6 + 10 unequal charges on the sphere S² with the Coulomb repulsion 1/r

16 classical particles lie on the unit sphere in ℝ³: 6 of kind A with charge q = 1 and 10 of kind B with charge q = 2. A pair at chord distance r has the energy qq′ times 1/r. Enclose the lowest total energy E₀.

Bounds are rounded outwards (lower ones down, upper ones up). Unless stated otherwise, gaps come from the printed bounds, and shares of the gap are rounded so that they add up.

With t = x·y = 1 − r²/2, two unit charges have f(t) = 1/(2 − 2t)^(1/2). The zonal polynomials of S² are P₁ = t, P₂ = (3t² − 1)/2, P₃ = (5t³ − 3t)/2, P₄ = (35t⁴ − 30t² + 3)/8, … By the addition theorem, Σ_ij z_i z_j P_k(t_ij) ≥ 0 for any weights z.

First take z = q. Then any h = Σ c_k P_k ≤ f with c₁, c₂, … ≥ 0 gives E₀ ≥ [676c₀ − 46h(1)]/2, as Σq = 26 and Σq² = 46. That is the Delsarte–Yudin problem for M = 338/23 ≈ 14.696 equal particles. If their low multipoles vanished, a particle's partners would have Σ t^j = M⟨t^j⟩ − 1, with the uniform average ⟨t^j⟩, that is −1, 3.8986, −1, 1.9391, −1, 1.0994, … The best h of degree m touches f at the nodes t of their Gauss or Radau rule, with weights w, and proves 23 Σ w f. The table uses the unrounded t and w.
m | t (w) | f(t) | lower bound
1 | −0.073 (13.7) | 0.6826 | 215.0
2 | −1 (3.36), 0.228 (10.34) | 0.5000, 0.8049 | 229.9
3 | −0.622 (6.58), 0.435 (7.11) | 0.5551, 0.9411 | 238.00
4 | −1 (1.39), −0.389 (6.57), 0.513 (5.74) | 0.5000, 0.5999, 1.014 | 240.40
5 | −0.841 (2.95), −0.230 (5.64), 0.544 (5.11) | 0.5212, 0.6375, 1.047 | 241.070

A single h touches f at the same t for all pairs, whatever their charges. Instead give pairs of the kinds a and b their own h_ab = c_ab + Σ G_k[a, b] P_k ≤ f. If the matrices G_k are positive semidefinite, each multipole term T_k = ½ Σ_ij q_i q_j G_k[a_i, a_j] P_k(t_ij) is nonnegative, and E is a constant plus Σ_pairs qq′(f − h_ab) + Σ T_k. A certificate of degree 4, checked in interval arithmetic, is
h_AA = 0.85159 + 0.6063 P₁ + 0.3843 P₂ + 0.2197 P₃ + 0.0901 P₄
h_AB = 0.84509 + 0.5698 P₁ + 0.3363 P₂ + 0.1681 P₃ + 0.0565 P₄
h_BB = 0.83529 + 0.5356 P₁ + 0.2943 P₂ + 0.1295 P₃ + 0.0355 P₄
The G_k pass an exact positivity test, with determinants 6.2×10⁻⁵, 1.8×10⁻⁶, 0.00019, 6.3×10⁻⁶. The constant is qq′c_ab for each pair, less ½q² Σ_k G_k[a, a] for each particle:
E₀ ≥ 15 × 0.85159 + 120 × 0.84509 + 180 × 0.83529 − 3 × 1.3004 − 20 × 0.9949 = 240.73765.

Semidefinite programs give the best certificates. The middle columns are the dual optimum's nearest shell with at least 0.05 partners, as t (partners), and are uncertified.
degree | A around A | A around B | B around B | lower bound | seconds
1 | −0.01 (5) | −0.051 (6) | −0.093 (9) | 215.0 | 0.09
2 | 0.319 (4.45) | 0.26 (4.29) | 0.198 (6.94) | 230.0 | 0.1
4 | 0.653 (2.73) | 0.562 (2.15) | 0.46 (4.13) | 240.76 | 0.2
5 | 0.719 (1.7) | 0.607 (2) | 0.478 (3.75) | 241.616 | 0.3
6 | 0.725 (1.12) | 0.612 (2.2) | 0.475 (3.59) | 241.659 | 0.3
10 | 0.713 (0.46) | 0.614 (2.48) | 0.488 (3.16) | 241.720 | 0.6
18 | 0.712 (0.47) | 0.614 (2.48) | 0.489 (3.15) | 241.720 | 1.1

The best of 800 numerical descents (point group C1) has its nearest pairs in these ranges (up to four in a row).
pairs | t (partners) | energy of all such pairs
A around A | 0.75 to 0.74 (1), 0.68 to 0.66 (0.67), 0.05 to 0.002 (1), −0.23 (0.33) | 12.794
A around B | 0.67 to 0.48 (1.8), 0.42 (0.1), 0.22 to 0.06 (0.5), −0.01 to −0.4 (2.2) | 94.354
B around B | 0.54 to 0.43 (3.4), 0.34 (0.2), −0.02 to −0.04 (0.4), −0.14 to −0.17 (0.6) | 134.765
So 241.720 ≤ E₀ ≤ 241.913. Relative to the correlation energy (the 73.09 saved over random positions), the gap is 1.2% with a single h of degree 5, and with matrices 37% at degree 1, 16% at 2, 1.6% at 4, 0.41% at 5, 0.35% at 6, 0.26% at 10 and 0.26% at 18.

From unrounded values, the last gap comes from f − h on AB pairs (31%), f − h on BB pairs (14%), T₇ (10%), T₆ (10%) and other terms, each no larger (35% in all). In the degree-18 certificate, the top eigenvectors of G₁, G₂, …, times the charges, weight a B 1.84, 1.67, 1.44, 1.16, 0.78, 0.23 times as much as an A, against the charge ratio 2.